Relaxation rate of a facilitated spin chain with a softened constraint

In equilibrium the sites of an infinite chain independently hold 0 or 1, with probabilities 1/4 and 3/4. Site i is redrawn at rate 1 if at least one of the sets {i − 1}, {i + 2} and {i − 2, i + 1} holds only 1's, and at rate 1/10 otherwise. Bound the generator's gap Δ.

All bounds are rounded outwards (lower ones down, upper ones up). The percentage width comes from the printed bounds, as does the percentage after “at least”, which is rounded down.

Minus the generator is H = Σhᵢ, where hᵢ = g(1 − average over site i), and the rate g depends on the context, which is written with a dot for that site. Comparison with independent sites gives Δ ≥ 1/10.

On 2 free sites (in parentheses) between fixed ones, the nonzero blocks of H are
00(00,01,10,11)00: [[6,−3,−3,0], [−1,4,0,−3], [−1,0,31,−30], [0,−1,−10,11]]/40, characteristic polynomial x(10x − 1)(400x² − 480x + 71), eigenvalues 0, 1/10, (12 − √73)/20, (12 + √73)/20
00(00,01,10,11)01: [[33,−30,−3,0], [−10,13,0,−3], [−1,0,31,−30], [0,−1,−10,11]]/40, eigenvalues 0, 1/10, 1, 11/10
00(00,01,10,11)10 (and 4 more with this spectrum): [[33,−3,−30,0], [−1,31,0,−30], [−10,0,40,−30], [0,−10,−10,20]]/40, characteristic polynomial x(x − 1)(40x² − 84x + 35), eigenvalues 0, (21 − √91)/20, 1, (21 + √91)/20
00(00,01,10,11)11 (and 7 more with this spectrum): [[6,−3,−3,0], [−1,4,0,−3], [−1,0,4,−3], [0,−1,−1,2]]/4, eigenvalues 0, 1 (×2), 2
10(00,01,10,11)00: [[6,−3,−3,0], [−1,31,0,−30], [−1,0,31,−30], [0,−10,−10,20]]/40, characteristic polynomial x(40x − 31)(40x² − 57x + 8), eigenvalues 0, (57 − √1969)/80, 31/40, (57 + √1969)/80

On 3 free sites, the slowest blocks of H are
00(000,001,010,011,100,101,110,111)00: [[9,−3,−3,0,−3,0,0,0], [−1,34,0,−3,0,−30,0,0], [−1,0,34,−30,0,0,−3,0], [0,−1,−10,41,0,0,0,−30], [−1,0,0,0,34,−3,−30,0], [0,−10,0,0,−1,41,0,−30], [0,0,−1,0,−10,0,41,−30], [0,0,0,−10,0,−10,−10,30]]/40, characteristic polynomial x(1600x² − 3000x + 1121)²(1600x³ − 4560x² + 3317x − 528), eigenvalues 0, 0.221, (75 − √1141)/80 (×2), 0.829, (75 + √1141)/80 (×2), …
10(000,001,010,011,100,101,110,111)00: [[9,−3,−3,0,−3,0,0,0], [−1,34,0,−3,0,−30,0,0], [−1,0,61,−30,0,0,−30,0], [0,−1,−10,41,0,0,0,−30], [−1,0,0,0,34,−3,−30,0], [0,−10,0,0,−1,41,0,−30], [0,0,−10,0,−10,0,50,−30], [0,0,0,−10,0,−10,−10,30]]/40, eigenvalues 0, 0.222, (75 − √1141)/80, 0.693, 1.02, …

A short certificate, checked exactly, is M = 0.3{h₁,h₂} + 0.7{h₂,h₃} + {h₁,h₃} + ΣᵢΣ_P aᵢ(P) g(P) Pᵢ ≥ 0, where h = Σg(P) P, with one projector P for each context:
context | g | a₁, a₂, a₃ | g − Σa
00·00 | 1/10 | −0.2, 0, −0.02 | 0.32
00·01 | 1 | 0.75, −0.08, 0.01 | 0.32
00·10 | 1/10 | −0.4, −0.2, 0.38 | 0.32
00·11 | 1 | 1.1, −0.2, −0.22 | 0.32
01·00 | 1 | −0.1, 0.2, 0.58 | 0.32
01·01 | 1 | 0.2, 0.2, 0.28 | 0.32
01·10 | 1 | −0.6, 0.4, 0.88 | 0.32
01·11 | 1 | 0.3, 0.15, 0.23 | 0.32
10·00 | 1/10 | −0.2, −0.2, 0.18 | 0.32
10·01 | 1 | 0.8, 0, −0.12 | 0.32
10·10 | 1 | 0, 0.6, 0.08 | 0.32
10·11 | 1 | 0.2, 0, 0.48 | 0.32
11·00 | 1 | −0.1, 0.3, 0.48 | 0.32
11·01 | 1 | 0, 0, 0.68 | 0.32
11·10 | 1 | −0.4, 0.6, 0.48 | 0.32
11·11 | 1 | 0.4, 0.02, 0.26 | 0.32
The anticommutators have total weight 1 at each distance up to 2, as in H², and farther terms commute and have products ≥ 0. So the translates of M add up to at most H² − 0.32H, and Δ ≥ 0.32.

Upper bounds. A test function Σₓe^(ikx)uₓ gives Δ ≤ f/S, its Dirichlet form over its variance, per site. Below, [w] is 1 where the string w occurs and 0 elsewhere. For u = [0] at k = 0, f sums probability × rate × |change|² over one direction of each move that contributes: 0(1→0)00 3/256 × 1/40 × 1; 0(1→0)01 9/256 × 1/4 × 1; 00(1→0)10 9/1024 × 1/40 × 1; 00(1→0)11 27/1024 × 1/4 × 1; 10(1→0)1 27/256 × 1/4 × 1; 1(1→0) 9/16 × 1/4 × 1. S is the Fourier sum of the covariances at all distances, and both come from unrounded values. The best few distinct bounds from each length of string, with k the best multiple of π/2 or π/3 for each u:
u | mean | covariance at distance 0, 1, … | k | S | f | Δ ≤
[0] | 1/4 | 3/16 | 0 | 3/16 | 0.183 | 0.976
[01] | 3/16 | 39/256, −9/256 | π | 57/256 | 633/2560 | 211/190
[11] | 9/16 | 63/256, 27/256 | 0 | 117/256 | 0.490 | 1.08
[101] | 9/64 | 495/4096, −81/4096, 27/4096 | π | 711/4096 | 7659/40960 | 851/790
[111] | 27/64 | 999/4096, 567/4096, 243/4096 | 0 | 2619/4096 | 1539/2048 | 114/97
[1111] | 81/256 | 0.216, 0.137, 0.0779, 0.0334 | 0 | 46737/65536 | 30051/32768 | 742/577
[11111] | 243/1024 | 0.181, 0.122, 0.0772, 0.0438, … | 0 | 0.704 | 0.990 | 1.41
[000000] | 1/4096 | 0.000244, 0.0000610, 0.0000152, 3.76×10⁻⁶, … | 0 | 0.000406 | 0.000599 | 1.48
Optimizing u on 2, 3, 7, 9 sites (2, 4, 64, 256 parameters, 0.5 s) gives Δ ≤ 0.972, 0.952, 0.889, 0.887 at k = 0.

Lower bounds. Let εₘ be the least nonzero level of m consecutive terms with the worst fixed boundary. Terms more than 2 apart commute, so their products are ≥ 0, and ‖h‖ ≤ 1. Squaring the block and adding its translates, as Knabe did, then gives Δ ≥ (mεₘ − 2²)/(m − 2), which no length below makes positive. More flexibly, a semidefinite program makes Σᵢⱼhᵢhⱼ/(m − |i − j|) − γΣhᵢ/m + Y⊗1 − 1⊗Y ≥ 0 on the block, where Y acts on the excited states of m − 1 terms, within each class of strings that they connect. Over all translates Y cancels and only distant products are missing, so H² ≥ γH and Δ ≥ γ.
m | largest matrix | εₘ ≥ | that boundary | unknowns in Y | γ | seconds
3 | 8 | 0.2212 | 00…00 | 96 | 0.344 | 0.08
4 | 16 | 0.2871 | 00…00 | 448 | 0.509 | 0.2
5 | 32 | 0.3545 | 00…00 | 1920 | 0.655 | 3
6 | 64 | 0.4097 | 00…00 | 7936 | 0.801 | 98
7 | 128 | 0.4257 | 00…00 | – | not run | 0.1
8 | 256 | 0.4271 | 00…00 | – | not run | 0.6

What mattered at m = 5. Each version of that inequality is limited by a worst block state (uncertified), whose products at distance 0, 1, … add up to about the best γ, in units of its energy. With Y = 0 it has 63, <1, 36, ≈0, 1% of its energy on successive terms, whereas Y forces equal shares.
version | % of its energy in the leading contexts | products by distance | γ
Y = 0 | 00·11: 43, 00·01: 15, 01·11: 11, 00·10: 9, the rest: 22 | 0.877, −0.010, −0.526, 0.007, 0.006 | 0.353
no products beyond distance 2 | 00·00: 91, 00·01: 4, 01·00: 3, the rest: 2 | 0.172, 0.088, 0.087 | 0.346
full | 00·00: 95, 00·01: 2, 01·00: 2, the rest: 1 | 0.143, 0.109, 0.103, 0.156, 0.144 | 0.655

So 0.801 ≤ Δ ≤ 0.887, a width of 9.7% of the upper bound. The level ε₈ ≤ 0.4272, with ≈0, <1, <1, 2, 8, 20, 36, 34% of its energy on successive terms, lies at least 46% below Δ: the ends put it inside the bulk gap.